Stark shift of 3-methylpyridine at 40 kV/cm

Treat 3-methylpyridine (SMILES Cc1cccnc1) as a rigid rotor with principal axes a, b and c, ignoring nuclear spin. Its calculated dipole (B3LYP/def2-SVPD) is 1.57 D along the a axis and 1.98 D along the b axis. With no angular momentum about the field, a state is a function of the field's direction n = (x, y, z) in the frame (a, b, c). In GHz, with its rounded rotational constants, a coupling of 0.5034 per D·kV/cm and L = −i n×∇ on the unit sphere,

H = 5.69 L_x² + 2.57 L_y² + 1.79 L_z² − 31.6x − 39.9y.

Bound its lowest eigenvalue E, and how well 40 kV/cm orients the dipole. All claims are about this model, not about experiment.

Bounds, including derived ones and any figure marked "at least", are rounded outwards (lower ones down, upper ones up), and the field term's minimum is rounded down. Gaps and percentages come from the printed bounds.

The field term alone gives E ≥ −50.8977. To use the kinetic energy, take Barta's bound E ≥ min Hψ/ψ with ψ = exp(k·n). The linear part of this local energy is (4.36k_x − 31.6)x + (7.48k_y − 39.9)y, when k_z = 0, and the rest is −5.69(n×k)_x² − 2.57(n×k)_y² − 1.79(n×k)_z². Cancelling the linear part, with k ≈ (7.25, 5.33, 0), proves E ≥ −297, worse than before. The better choice k = (1.6, 1.6, 0) has

Hψ/ψ ≈ −24.624x − 27.932y − 4.582x² + 9.165xy − 4.582y² − 21.146z².

Add 21.15(x² + y² + z² − 1), which is zero, and complete the squares:

16.57(x + 0.2766y − 0.7431)² + 15.3(y − 0.6902)² + 0.0044z² − 37.589.

Done in exact fractions, this gives E ≥ −37.59.

From above, k = (2, 2.1, 0) has |⟨n⟩| = coth 2|k| − 1/(2|k|) = 0.827605, with |k| = 2.90000, and energy (0.827605/2.90000)(2.18·2² + 3.74·2.1² − 31.6·2 − 39.9·2.1). Hence E ≤ −34.75.

For a convergent ladder, keep the spherical harmonics up to J, and within the rest replace the field term by its minimum, about −50.8977. That lowers H and leaves only shell J + 1 coupled; higher shells lie above 1.79(J + 2)(J + 3) − 50.8977. At J = 0 the coupled levels solve E = −31.6²/[3(−46.54 − E)] − 39.9²/[3(−43.42 − E)], the rest of shell 1 lies at −42.64, and the bound is the least of all these.

J | lower | Ritz (upper) | gap/|E| | time
0 | −60 | 0 | 172% | 4 ms
1 | −51 | −26 | 72% | 5 ms
2 | −40.8 | −33.2 | 22% | 5 ms
3 | −35.45 | −34.72 | 2.1% | 5 ms
4 | −34.978 | −34.936 | 0.12% | 7 ms
5 | −34.9567 | −34.9549 | 0.0051% | 9 ms
6 | −34.956000 | −34.955945 | 0.00016% | 10 ms
7 | −34.955982 | −34.955980 | 5.7×10⁻⁶% | 10 ms

So the exponentials miss E by 7.5% from below and 0.59% from above, and the ladder passes them at J = 3 and J = 4. Second-order perturbation theory, −(31.6²/4.36 + 39.9²/7.48)/3 = −147, is too low by at least 110. Harmonic libration about the field, with quanta 13.50 and 21.37, gives half their sum less 50.8977, or −33.46, too high by at least 1.4. Taken alone, the dipole along a gives [−20.996, −20.995] and the dipole along b gives [−24.827, −24.826]; their sum is too low by at least 10.

E is concave in the field, and its slope against the relative field is −√(31.6² + 39.9²)⟨cos⟩, for the angle between dipole and field. At 39.6 and 40.4 kV/cm it is at least −34.53488 and −35.37753, against at most −34.95598 midway. So (−34.53488 + 34.95598)/0.01 ≤ √(31.6² + 39.9²)⟨cos⟩ ≤ (−34.95598 + 35.37753)/0.01, and for 3-methylpyridine ⟨cos⟩ lies in [0.82734, 0.82824]. The last Ritz state has ⟨n⟩ = (0.566, 0.608, 0), uncertified, for a dipole along (0.621, 0.784, 0). The next eigenvalue of this H, 4.36 above E without a field, lies in [−20.57674, −20.57670] by the last row's matrices, which is 14.3792 to 14.3793 above it.

Gaps and ratios use the printed bounds unless stated. Intermediate decimals and uncertified values are each rounded from full precision. The comparisons with E use the table's best bounds, which are tighter than the worked exponentials'.